A waveguide of width 5 with two bulges

x | 0 | 3 | 6 | 7 | 13 | 14 | 20 | 21 | 27 | 28 | 32
ceiling | 5 | 7 | 8 | 7 | 9 | 10 | 10 | 9 | 8 | 7 | 5
floor | 0 | 0 | 0 | 0 | 0 | 0 | 0 | 0 | 0 | 0 | 0

Two hard walls run straight between these heights, and level beyond them. Bound the eigenvalues λₙ of −∇² below the continuum.

Bounds are rounded outwards (lower ones down, upper ones up), and all levels with the potential V are rounded down. Gaps and percentages come from the printed numbers.

The continuum's edge is π²/25 = 0.3947842. A cross-section of width w costs at least V = π²/w², so the lowest level of −f″ + Vf is a lower bound. Trial states f(x) times the local transverse ground state instead see W = V + (π²(a² + ab + b²)/3 + (a − b)²/4)/w², where a and b are the floor's and ceiling's slopes. So every level of −f″ + Wf is an upper bound (Born–Huang).

x | w | a, b | Ww²
0 to 3 | 5 to 7 | 0, 2/3 | 31π²/27 + 1/9 = 11.44
3 to 6 | 7 to 8 | 0, 1/3 | 28π²/27 + 1/36 = 10.26
6 to 7 | 8 to 7 | 0, −1 | 4π²/3 + 1/4 = 13.41
7 to 13 | 7 to 9 | 0, 1/3 | 28π²/27 + 1/36 = 10.26
13 to 14 | 9 to 10 | 0, 1 | 4π²/3 + 1/4 = 13.41
14 to 20 | 10 | 0, 0 | π² = 9.870
20 to 21 | 10 to 9 | 0, −1 | 4π²/3 + 1/4 = 13.41
21 to 27 | 9 to 8 | 0, −1/6 | 109π²/108 + 1/144 = 9.968
27 to 28 | 8 to 7 | 0, −1 | 4π²/3 + 1/4 = 13.41
28 to 32 | 7 to 5 | 0, −1/2 | 13π²/12 + 1/16 = 10.75

At the energy edge − κ², the solution that decays on the left starts with f′/f = κ. By Sturm, a level lies lower exactly if f has a node or ends with f′/f < −κ. In unit steps, integrate with each step's least V at κ = 0.53, and with its largest W at κ = 0.5. The integration carries unrounded values.

to x | w there | least V | f′/f | largest W | f′/f
1 | 17/3 | 0.307 | 0.475 | 0.458 | 0.539
2 | 19/3 | 0.246 | 0.414 | 0.356 | 0.490
3 | 7 | 0.201 | 0.356 | 0.285 | 0.425
4 | 22/3 | 0.184 | 0.314 | 0.209 | 0.345
5 | 23/3 | 0.168 | 0.281 | 0.191 | 0.291
6 | 8 | 0.154 | 0.251 | 0.175 | 0.249
7 | 7 | 0.154 | 0.233 | 0.274 | 0.301
8 | 22/3 | 0.184 | 0.245 | 0.209 | 0.281
9 | 23/3 | 0.168 | 0.240 | 0.191 | 0.256
10 | 8 | 0.154 | 0.226 | 0.175 | 0.228
11 | 25/3 | 0.142 | 0.208 | 0.160 | 0.198
12 | 26/3 | 0.131 | 0.187 | 0.148 | 0.168
13 | 9 | 0.122 | 0.164 | 0.137 | 0.137
14 | 10 | 0.099 | 0.128 | 0.166 | 0.139
15 | 10 | 0.099 | 0.100 | 0.099 | 0.080
16 | 10 | 0.099 | 0.077 | 0.099 | 0.031
17 | 10 | 0.099 | 0.057 | 0.099 | −0.015
18 | 10 | 0.099 | 0.040 | 0.099 | −0.063
19 | 10 | 0.099 | 0.023 | 0.099 | −0.117
20 | 10 | 0.099 | 0.008 | 0.099 | −0.186
21 | 9 | 0.099 | −0.007 | 0.166 | −0.203
22 | 53/6 | 0.122 | 0.001 | 0.128 | −0.277
23 | 26/3 | 0.126 | 0.013 | 0.133 | −0.401
24 | 17/2 | 0.131 | 0.030 | 0.138 | −0.682
25 | 25/3 | 0.137 | 0.051 | 0.144 | −2.148
26 | 49/6 | 0.142 | 0.075 | 0.149 | node
27 | 8 | 0.148 | 0.102 | 0.156 | –
28 | 7 | 0.154 | 0.128 | 0.274 | –
29 | 13/2 | 0.201 | 0.190 | 0.255 | –
30 | 6 | 0.234 | 0.258 | 0.299 | –
31 | 11/2 | 0.274 | 0.329 | 0.356 | –
32 | 5 | 0.326 | 0.404 | 0.430 | –

The first ends above −0.53 with no node, so no level is below 0.1138. The second has a node, so λ₁ ≤ 0.1448. These and finer steps give these levels, where with V only the first is a bound:

step | levels with V | with W
1 | 0.1253, 0.1799, 0.2271, 0.2846, 0.3554 | 0.1389, 0.2049, 0.2604, 0.3264, 0.39123
1/4 | 0.1274, 0.1848, 0.2335, 0.2922, 0.3633 | 0.1359, 0.1992, 0.2524, 0.3159, 0.3830
1/32 | 0.1281, 0.1862, 0.2355, 0.2945, 0.3657 | 0.1352, 0.1976, 0.2501, 0.3130, 0.3805

Cutting off a lead 1.5 widths down with a Robin wall of coefficient κ leaves a tail that costs at least its threshold minus κ². So λₙ is at least the smaller of that and the cut region's n-th level, which finite elements bound by Lehmann–Goerisch. The same functions, with tails that decay at the rate κ, give upper bounds. Binding is the edge minus the upper bound.

n | κ | lower | upper | binding/edge | gap/binding
1 | 0.5127 | 0.131817 | 0.131818 | 66.6% | 0.00038%
2 | 0.4498 | 0.192374 | 0.192375 | 51.3% | 0.00049%
3 | 0.39 | 0.242584 | 0.242585 | 38.6% | 0.00066%
4 | 0.2997 | 0.304887 | 0.304888 | 22.8% | 0.0011%
5 | 0.149 | 0.372547 | 0.372550 | 5.63% | 0.013%

Neumann cuts at x = 0 and 32 leave level 6 at or above 0.4341, so exactly five levels lie below the edge. Of the binding energies of the first five, in steps of 1/32, V gives 101%, 103%, 105%, 112% and 131%, and W gives 99%, 97%, 95%, 91% and 64%.